The ground-state spin of Ni₉ as a triangle of triangles

All 9 sites are Ni²⁺ (s = 1). H = Σ J Sᵢ·Sⱼ over 12 bonds (model values, cm⁻¹):
J = 20 on 1–3, 4–6, 5–6, 7–8, 7–9
J = 10 on 1–2, 2–3, 4–5, 8–9
J = −4 on 1–9, 3–4, 6–7
Without diagonalizing, which total spin from 0 to 9 has the least energy E(S)? M is the total Sᶻ.

Bounds are rounded outwards (lower ones down, upper ones up) unless marked “about”. Differences and the percentage come from the printed bounds.

Lieb–Mattis fails on the loop 1–2–3–1, with its 3 antiferromagnetic bonds. A best collinear state turns 3, 4, 5, 7 down and frustrates 1–2, 4–5, 6–7, 8–9, for an energy −152 + 2×34 = −84 and |M| = 1. Others tie with it at |M| = 3.

S(A) sums the spins on the sites A, and a ⊗ b → c gives the sizes of two spins and of their sum. In a coupled state Sᵢ acts as gᵢS(A) (projection theorem), with g = 1 at first. Joining A to B adds the energy K times the product S(A)·S(B), where K = Σ J gᵢgⱼ over the bonds between them:
  Align S(4,5) to 2: g = 1/2, inner bonds 10×1 = 10.
  Align S(8,9) to 2: g = 1/2, inner bonds 10×1 = 10.
  S₁ with S₃, 1 ⊗ 1 → 0: product (0 − 2 − 2)/2 = −2, K = 20, energy −40.
  S₇ with S(8,9), 1 ⊗ 2 → 1: product (2 − 2 − 6)/2 = −3, K = 2×20×(1/2) = 20, energy −60; g scales by (2 − 3)/2 = −1/2 and 3/2.
  S₂ with S(7,8,9), 1 ⊗ 1 → 2: product (6 − 2 − 2)/2 = 1, K = 0, energy 0; g scales by 1/2 and 1/2.
  S(4,5) with S₆, 2 ⊗ 1 → 1: product (2 − 6 − 2)/2 = −3, K = 2×20×(1/2) = 20, energy −60; g scales by (6 − 3)/2 = 3/2 and −1/2.
  S(2,7,8,9) with S(4,5,6), 2 ⊗ 1 → 3: product (12 − 6 − 2)/2 = 2, K = −4×(−1/2)×(−1/4) = −0.5, energy −1.
So min E ≤ 2×10 − 40 − 2×60 − 1 = −141, with S = 3 carried by S(2,4…9). A matrix-product state certifies E(1) ≤ −145.23. Any sector with a lower bound above that is out.

Split H − 30M into solvable pieces, whose minima add up to a lower bound. M′ is a piece's own M:
  10 S₁·S₃ − 10M′ is least at 1 ⊗ 1 → 0: 10×(−2) − 10×0 = −20
  −4 S₁·S₉ is least at 1 ⊗ 1 → 2: 4×(−1) = −4; likewise S₃·S₄
  −4 S₆·S₇ is least at 1 ⊗ 1 → 2: 4×(−1) = −4
  10 S₆·S(4,5) − 10M′ is least at 1 ⊗ 2 → 1: 10×(−3) − 10×1 = −40; likewise S₇·S(8,9)
  5 S(1,2,3)² − 20M′ is least at spin 1: 5×2 − 20×1 = −10
  5 S(4,5,6)² − 20M′ is least at spin 1: 5×2 − 20×1 = −10; likewise S(7,8,9)²
Bonds in several pieces get their full J: 2×10 = 20 on 1–3, 4–6, 5–6 (and bonds equivalent by symmetry). The pieces' fields total 20 + 10 = 30 on 1, 3…9; 20 on 2. The field missing on single spins costs at most 10×1 = 10. Subtract the squares' s(s+1) terms, 90. The sum is −20 − 2×4 − 4 − 2×40 − 10 − 2×10 − 10 − 90 = −242, so at M = S, E(S) ≥ −242 + 30S. That reaches −145.23 at S ≈ 3.23, and excludes S ≥ 4.

A moment bound minimizes ⟨H⟩ requiring only ⟨O†O⟩ ≥ 0 for spin polynomials O of a given degree (at degree 3, scalars and vectors on connected sites), and that S² acts as S(S+1) in the moments used. Optimality adds two facts about a sector's lowest state: ⟨[H, Sᵢ·Sⱼ×Sₖ]⟩ = 0, and ⟨[O, [H, O]]⟩ ≥ 0 for O = Σ c Sᵢ·Sⱼ. Certified bounds on E(S) (costs are for S = 1), with a dash where one wasn't run:
S | multiplets | degree 1 (20 moments, <0.1 s) ≥ | degree 2 (366, 0.2 s) ≥ | + optimality (366, 0.3 s) ≥ | + degree 3 (1201, 2 s) ≥ | trial ≤
0 | 232 | −179.13 | −148.99 | −148.80 | −144.60 | −144.17
1 | 603 | −184.75 | −149.55 | −149.32 | −145.54 | −145.23
2 | 750 | −182.75 | −148.09 | −147.84 | −144.60 | −143.88
3 | 672 | −178.27 | −142.63 | – | – | −141.00
The spins not listed are already excluded.

Degree 1 removes none; degree 2 removes S = 3; optimality removes none; degree 3 removes S = 0 and 2. E(1) is enclosed to 0.31 cm⁻¹ (0.21% of 145.23). So the ground state has S = 1. The lowest level of another spin lies between −144.6 + 145.23 = 0.63 and −144.17 + 145.54 = 1.37 cm⁻¹ higher. In H − hM, no higher spin crosses before h = −144.6 + 145.23 = 0.63 cm⁻¹, about 0.67 T at g = 2 (0.9337 cm⁻¹ per tesla).

Uncertified mean ⟨Sᶻᵢ⟩ at M = S = 1 in the last relaxation (trial state in brackets): 0.03 (0.03) on {1,3}, −0.15 (−0.18) on {2}, 0.22 (0.22) on {4,9}, 0.65 (0.66) on {5,8}, −0.33 (−0.33) on {6,7}. Over all sites they add up to M, apart from rounding.